Traces of powers of H for eight Pauli strings on two qubits

Each site has a spin ½ with Pauli matrices X, Y, Z, and a string is a product of these. From symmetries and four moments of the spectrum, bound the lowest eigenvalue E₀ of
  (a) H = 2Z₁ − 2X₂ − Y₁X₂ − 2X₁Z₂ − 2Z₁Z₂ + 2Y₁Z₂ + X₁Y₂ + 4Z₁Y₂
  (b) H = Z₁ − 2X₂ − 2Y₁X₂ + 2X₁Z₂ − Z₁Z₂ − 2Y₁Z₂ + 2X₁Y₂ − 2Z₁Y₂
  (c) H = 2Z₁ − 4X₂ − 3Y₁X₂ − 3X₁Z₂ + 3Z₁Z₂ + 3Y₁Z₂ − 3X₁Y₂ − 4Z₁Y₂

Bounds are rounded outwards (lower ones down, upper ones up). Percentages come from the rounded numbers as printed.

(a) Let τ be the trace divided by 4, which picks out the constant term. Then τ(H) = 0 and τ(H²) = 4 + 4 + 1 + 4 + 4 + 4 + 1 + 16 = 38. The commuting pairs give
  2(2Z₁)(−2X₂) = −8Z₁X₂
  2(2Z₁)(−2Z₁Z₂) = −8Z₂
  2(2Z₁)(4Z₁Y₂) = 16Y₂
  2(−2X₂)(−Y₁X₂) = 4Y₁
  2(−Y₁X₂)(−2X₁Z₂) = −4Z₁Y₂
  2(−Y₁X₂)(−2Z₁Z₂) = 4X₁Y₂
  2(−Y₁X₂)(X₁Y₂) = −2Z₁Z₂
  2(−Y₁X₂)(4Z₁Y₂) = 8X₁Z₂
  2(−2X₁Z₂)(4Z₁Y₂) = 16Y₁X₂
  2(−2Z₁Z₂)(X₁Y₂) = −4Y₁X₂
  2(2Y₁Z₂)(X₁Y₂) = −4Z₁X₂
  2(2Y₁Z₂)(4Z₁Y₂) = 16X₁X₂
so H² = 38 − 12Z₁X₂ + 16X₁X₂ − 8Z₂ + 8X₁Z₂ + 16Y₂ + 4Y₁ + 4X₁Y₂ − 4Z₁Y₂ − 2Z₁Z₂ + 12Y₁X₂. Pairing equal strings, τ(H³) = −12 − 2·8 − 2·(−2) + 4 + 4·(−4) = −36 and τ(H⁴) = 38² + 12² + 16² + 8² + 8² + 16² + 4² + 4² + 4² + 2² + 12² = 2424.

By Samuelson's inequality, a value taken by a fraction w of a list is within √(variance·(1/w − 1)) of its mean. With w = 1/4, E₀ ≥ −√(38·3) = −√114 ≥ −10.6771.

The same inequality holds for the spectrum of (H − 3)². For (H − a)², the mean is τ(H²) + a² and the variance is τ(H⁴) − τ(H²)² − 4aτ(H³) + 4a²τ(H²). Here the mean is 38 + 9 = 47 and the variance is 2424 − 1444 + 432 + 1368 = 2780. So (E₀ − 3)² ≤ 47 + √(2780·3) = 47 + 2√2085, and E₀ ≥ −8.7612.

The best mixed state proportional to (H − b)² has as its energy the lower root of τ(H²)x² − τ(H³)x − τ(H²)². From 38x² + 36x − 1444 = 0, E₀ ≤ −6.6562. To do better, take the state (unnormalized, with Z = 1 on ↑):
  (1 − i)|↑↑⟩ + (−1 − i)|↑↓⟩ + (1 − 2i)|↓↑⟩ + 3|↓↓⟩ on sites 1 and 2, with ⟨Z₁⟩ = −5/9, ⟨X₂⟩ = 1/3, ⟨X₁Y₂⟩ = 0, ⟨X₁Z₂⟩ = ⟨Y₁X₂⟩ = 2/3, ⟨Y₁Z₂⟩ = −4/9, ⟨Z₁Y₂⟩ = −8/9, ⟨Z₁Z₂⟩ = 2/9
This gives ⟨H⟩ = 2·(−5/9) − 2·(1/3) − 2/3 − 2·(2/3) − 2·(2/9) + 2·(−4/9) + 4·(−8/9) = −26/3 ≤ −8.6666.

Hence −8.7612 ≤ E₀ ≤ −8.6666, a gap of 1.1% of the trial energy's depth below the spectrum's mean (at 0). Numerically (uncertified) E₀ ≈ −8.6817, so the lower bound has 84% of the slack.

(b) Here τ(H²) = 1 + 4 + 4 + 4 + 1 + 4 + 4 + 4 = 26. The commuting pairs give
  2(Z₁)(−2X₂) = −4Z₁X₂
  2(Z₁)(−Z₁Z₂) = −2Z₂
  2(Z₁)(−2Z₁Y₂) = −4Y₂
  2(−2X₂)(−2Y₁X₂) = 8Y₁
  2(−2Y₁X₂)(2X₁Z₂) = 8Z₁Y₂
  2(−2Y₁X₂)(−Z₁Z₂) = 4X₁Y₂
  2(−2Y₁X₂)(2X₁Y₂) = −8Z₁Z₂
  2(−2Y₁X₂)(−2Z₁Y₂) = −8X₁Z₂
  2(2X₁Z₂)(−2Z₁Y₂) = 8Y₁X₂
  2(−Z₁Z₂)(2X₁Y₂) = −4Y₁X₂
  2(−2Y₁Z₂)(2X₁Y₂) = 8Z₁X₂
  2(−2Y₁Z₂)(−2Z₁Y₂) = 8X₁X₂
so H² = 26 + 4Z₁X₂ + 8X₁X₂ − 2Z₂ − 8X₁Z₂ − 4Y₂ + 8Y₁ + 4X₁Y₂ + 8Z₁Y₂ − 8Z₁Z₂ + 4Y₁X₂. Pairing equal strings, τ(H³) = −2·4 + 2·(−8) + 8 + 2·4 − 2·8 = −24 and τ(H⁴) = 26² + 4² + 8² + 2² + 8² + 4² + 8² + 4² + 8² + 8² + 4² = 1064.

With w = 1/4, E₀ ≥ −√(26·3) = −√78 ≥ −8.8318.

The same inequality holds for the spectrum of (H − 2)². Here the mean is 26 + 4 = 30 and the variance is 1064 − 676 + 192 + 416 = 996. So (E₀ − 2)² ≤ 30 + √(996·3) = 30 + 6√83, and E₀ ≥ −7.2013.

From 26x² + 24x − 676 = 0, E₀ ≤ −5.5814. To do better, take the state:
  (2 + 3i)|↑↑⟩ + (−1 + 4i)|↑↓⟩ − 5|↓↑⟩ + (−1 + 4i)|↓↓⟩ on sites 1 and 2, with ⟨Z₁⟩ = ⟨Z₁Z₂⟩ = −1/6, ⟨X₂⟩ = ⟨Y₁Z₂⟩ = 5/12, ⟨X₁Y₂⟩ = −1/4, ⟨X₁Z₂⟩ = −3/4, ⟨Y₁X₂⟩ = ⟨Z₁Y₂⟩ = 31/36
This gives ⟨H⟩ = −1/6 − 2·(5/12) − 2·(31/36) + 2·(−3/4) + 1/6 − 2·(5/12) + 2·(−1/4) − 2·(31/36) = −64/9 ≤ −7.1111.

Hence −7.2013 ≤ E₀ ≤ −7.1111, a gap of 1.3% of the trial energy's depth below the spectrum's mean (at 0). Numerically E₀ ≈ −7.1289, so the lower bound has 80% of the slack.

(c) Here τ(H²) = 4 + 16 + 9 + 9 + 9 + 9 + 9 + 16 = 81. The commuting pairs give
  2(2Z₁)(−4X₂) = −16Z₁X₂
  2(2Z₁)(3Z₁Z₂) = 12Z₂
  2(2Z₁)(−4Z₁Y₂) = −16Y₂
  2(−4X₂)(−3Y₁X₂) = 24Y₁
  2(−3Y₁X₂)(−3X₁Z₂) = −18Z₁Y₂
  2(−3Y₁X₂)(3Z₁Z₂) = −18X₁Y₂
  2(−3Y₁X₂)(−3X₁Y₂) = 18Z₁Z₂
  2(−3Y₁X₂)(−4Z₁Y₂) = −24X₁Z₂
  2(−3X₁Z₂)(−4Z₁Y₂) = −24Y₁X₂
  2(3Z₁Z₂)(−3X₁Y₂) = −18Y₁X₂
  2(3Y₁Z₂)(−3X₁Y₂) = 18Z₁X₂
  2(3Y₁Z₂)(−4Z₁Y₂) = −24X₁X₂
so H² = 81 + 2Z₁X₂ − 24X₁X₂ + 12Z₂ − 24X₁Z₂ − 16Y₂ + 24Y₁ − 18X₁Y₂ − 18Z₁Y₂ + 18Z₁Z₂ − 42Y₁X₂. Pairing equal strings, τ(H³) = −3·(−42) − 3·(−24) + 3·18 − 3·(−18) − 4·(−18) = 378 and τ(H⁴) = 81² + 2² + 24² + 12² + 24² + 16² + 24² + 18² + 18² + 18² + 42² = 11429.

With w = 1/4, E₀ ≥ −√(81·3) = −9√3 ≥ −15.5885.

The same inequality holds for the spectrum of (H − 5)². Here the mean is 81 + 25 = 106 and the variance is 11429 − 6561 − 7560 + 8100 = 5408. So (E₀ − 5)² ≤ 106 + √(5408·3) = 106 + 52√6, and E₀ ≥ −10.2766.

From 81x² − 378x − 6561 = 0, E₀ ≤ −6.9642. To do better, take the state:
  (1 − 2i)|↑↑⟩ + (4 − i)|↑↓⟩ − 6|↓↑⟩ + (−2 + 4i)|↓↓⟩ on sites 1 and 2, with ⟨Z₁⟩ = −17/39, ⟨X₂⟩ = 6/13, ⟨X₁Y₂⟩ = ⟨X₁Z₂⟩ = 2/13, ⟨Y₁X₂⟩ = −2/13, ⟨Y₁Z₂⟩ = −2/3, ⟨Z₁Y₂⟩ = 31/39, ⟨Z₁Z₂⟩ = −14/39
This gives ⟨H⟩ = 2·(−17/39) − 4·(6/13) − 3·(−2/13) − 3·(2/13) + 3·(−14/39) + 3·(−2/3) − 3·(2/13) − 4·(31/39) = −368/39 ≤ −9.4358.

Hence −10.2766 ≤ E₀ ≤ −9.4358, a gap of 8.9% of the trial energy's depth below the spectrum's mean (at 0). Numerically E₀ ≈ −9.4935, so the lower bound has 93% of the slack.